A Schur complement for atoms coupled to cavities on two tetrahedra that share a corner

The bonds ⟨ij⟩ are 1–2, 1–3, 1–4, 2–3, 2–4, 3–4, 4–5, 4–6, 4–7, 5–6, 5–7, 6–7. N bosonic excitations hop by −Σ t(bᵢ†bⱼ + bⱼ†bᵢ). On sites 1, 2, 3, 5, 6 and 7 a two-level atom holds at most one, at energy δ, and elsewhere a cavity holds any number, at energy 0. Enclose the lowest eigenvalue E₀ for
  (a) N = 2; t = 2 on 1–2, 1–3, 2–3, 5–6, 5–7, 6–7 and 1 elsewhere; δ = 0
  (b) N = 2; t = 1; δ = 0
  (c) N = 2; t = 1; δ = −2
  (d) N = 2; t = 1; δ = −8

Bounds, including intermediate ones, are rounded outwards (lower ones down, upper ones up). Percentages come from the rounded numbers as printed.

(a) Use the symmetric wavefunction ψ of the N positions, labelled by the sites' occupations. A hop from a site with n bosons then carries a factor n. No off-diagonal element is positive, so by Perron–Frobenius some ground state is nonnegative and has every symmetry. Up to the site permutations (1 5 2 6 3 7) and (1 2), the amplitudes (with their weights) are ψ₁ on 1100000 (12), ψ₂ on 1001000 (12), ψ₃ on 1000100 (18), ψ₄ on 0002000 (1). The weight w counts the configurations that share an amplitude, times N!/Π nᵢ!. H is symmetric for the squared norm Σ wψ², and ⟨H⟩ = Σ wψ(Hψ)/Σ wψ². On the amplitudes, H acts as
  (Hψ)₁ = −4ψ₁ − 2ψ₂
  (Hψ)₂ = −2ψ₁ − 4ψ₂ − 3ψ₃ − ψ₄
  (Hψ)₃ = −2ψ₂ − 8ψ₃
  (Hψ)₄ = −12ψ₂

Single out ψ₃, which has the lowest diagonal entry. Call its index a, and write Hₐₖ for the coefficient of ψₖ in (Hψ)ₐ. The block Q of the other amplitudes has no positive off-diagonal element. So for any positive vector u, it exceeds the diagonal matrix of the ratios dₖ = (Qu)ₖ/uₖ by a sum of squares. Eliminating those amplitudes then proves H ≥ E, if E is below every dₖ and Σₖ HₐₖHₖₐ/(dₖ − E) ≤ Hₐₐ − E. With u = (3, 7, 9) the ratios are −26/3, −43/7, −28/3, and E = −9.7 passes:
  6/(−43/7 + 9.7) ≤ 1.6868 ≤ −8 + 9.7 = 1.7.

For an upper bound, ψ = (1, 3, 4, 4) has Hψ = (−10, −30, −38, −36) and ⟨H⟩ = (−120 − 1080 − 2736 − 144)/(12 + 108 + 288 + 16) = −510/53 ≤ −9.6226. Second-order perturbation theory, Hₐₐ − Σₖ HₐₖHₖₐ/(Hₖₖ − Hₐₐ), gives −8 − 3/2 = −9.5, provably too high.

Hence −9.7 ≤ E₀ ≤ −9.6226, a gap of 0.80% of the trial energy's depth below the best unsymmetrized configuration (at 0). Numerically (uncertified) E₀ ≈ −9.6322, so the lower bound has 88% of the slack.

(b) Now
  (Hψ)₁ = −2ψ₁ − 2ψ₂
  (Hψ)₂ = −2ψ₁ − 2ψ₂ − 3ψ₃ − ψ₄
  (Hψ)₃ = −2ψ₂ − 4ψ₃
  (Hψ)₄ = −12ψ₂

Single out ψ₃. With u = (6, 14, 25) the ratios are −20/3, −65/14, −168/25, and E = −6.8 passes:
  6/(−65/14 + 6.8) ≤ 2.7815 ≤ −4 + 6.8 = 2.8.

For an upper bound, ψ = (3, 7, 5, 12) has Hψ = (−20, −47, −34, −84) and ⟨H⟩ = (−720 − 3948 − 3060 − 1008)/(108 + 588 + 450 + 144) = −1456/215 ≤ −6.7720. Second-order perturbation theory gives −4 − 3 = −7, provably too low.

Hence −6.8 ≤ E₀ ≤ −6.7720, a gap of 0.41% of the trial energy's depth below the best unsymmetrized configuration (at 0). Numerically E₀ ≈ −6.7732, so the lower bound has 96% of the slack.

(c) Now
  (Hψ)₁ = −6ψ₁ − 2ψ₂
  (Hψ)₂ = −2ψ₁ − 4ψ₂ − 3ψ₃ − ψ₄
  (Hψ)₃ = −2ψ₂ − 8ψ₃
  (Hψ)₄ = −12ψ₂

Single out ψ₃. With u = (5, 9, 12) the ratios are −48/5, −58/9, −9, and E = −9.8 passes:
  6/(−58/9 + 9.8) ≤ 1.7881 ≤ −8 + 9.8 = 1.8.

With u = (15, 28, 35) the ratios are −146/15, −177/28, −48/5, and E = −9.75 passes:
  6/(−177/28 + 9.75) ≤ 1.7500 ≤ −8 + 9.75 = 1.75.

For an upper bound, ψ = (3, 6, 7, 7) has Hψ = (−30, −58, −68, −72) and ⟨H⟩ = (−1080 − 4176 − 8568 − 504)/(108 + 432 + 882 + 49) ≤ −9.7403. Second-order perturbation theory gives −8 − 3/2 = −9.5, provably too high.

Hence −9.75 ≤ E₀ ≤ −9.7403, a gap of 0.17% of the trial energy's depth below the best unsymmetrized configuration (at −4). Numerically E₀ ≈ −9.74290, so the lower bound has 73% of the slack.

(d) Now
  (Hψ)₁ = −18ψ₁ − 2ψ₂
  (Hψ)₂ = −2ψ₁ − 10ψ₂ − 3ψ₃ − ψ₄
  (Hψ)₃ = −2ψ₂ − 20ψ₃
  (Hψ)₄ = −12ψ₂

Single out ψ₃. With u = (1, …, 1) the ratios are −20, −13, −12, and E = −20.78 passes:
  6/(−13 + 20.78) ≤ 0.7713 ≤ −20 + 20.78 = 0.78.

With u = (3, 4, 3) the ratios are −62/3, −49/4, −16, and E = −20.71 passes:
  6/(−49/4 + 20.71) ≤ 0.7093 ≤ −20 + 20.71 = 0.71.

For an upper bound, ψ = (2, 3, 9, 2) has Hψ = (−42, −63, −186, −36) and ⟨H⟩ = (−1008 − 2268 − 30132 − 72)/(48 + 108 + 1458 + 4) ≤ −20.6922. Second-order perturbation theory gives −20 − 3/5 = −20.6, provably too high.

Hence −20.71 ≤ E₀ ≤ −20.6922, a gap of 0.38% of the trial energy's depth below the best unsymmetrized configuration (at −16). Numerically E₀ ≈ −20.6952, so the lower bound has 83% of the slack.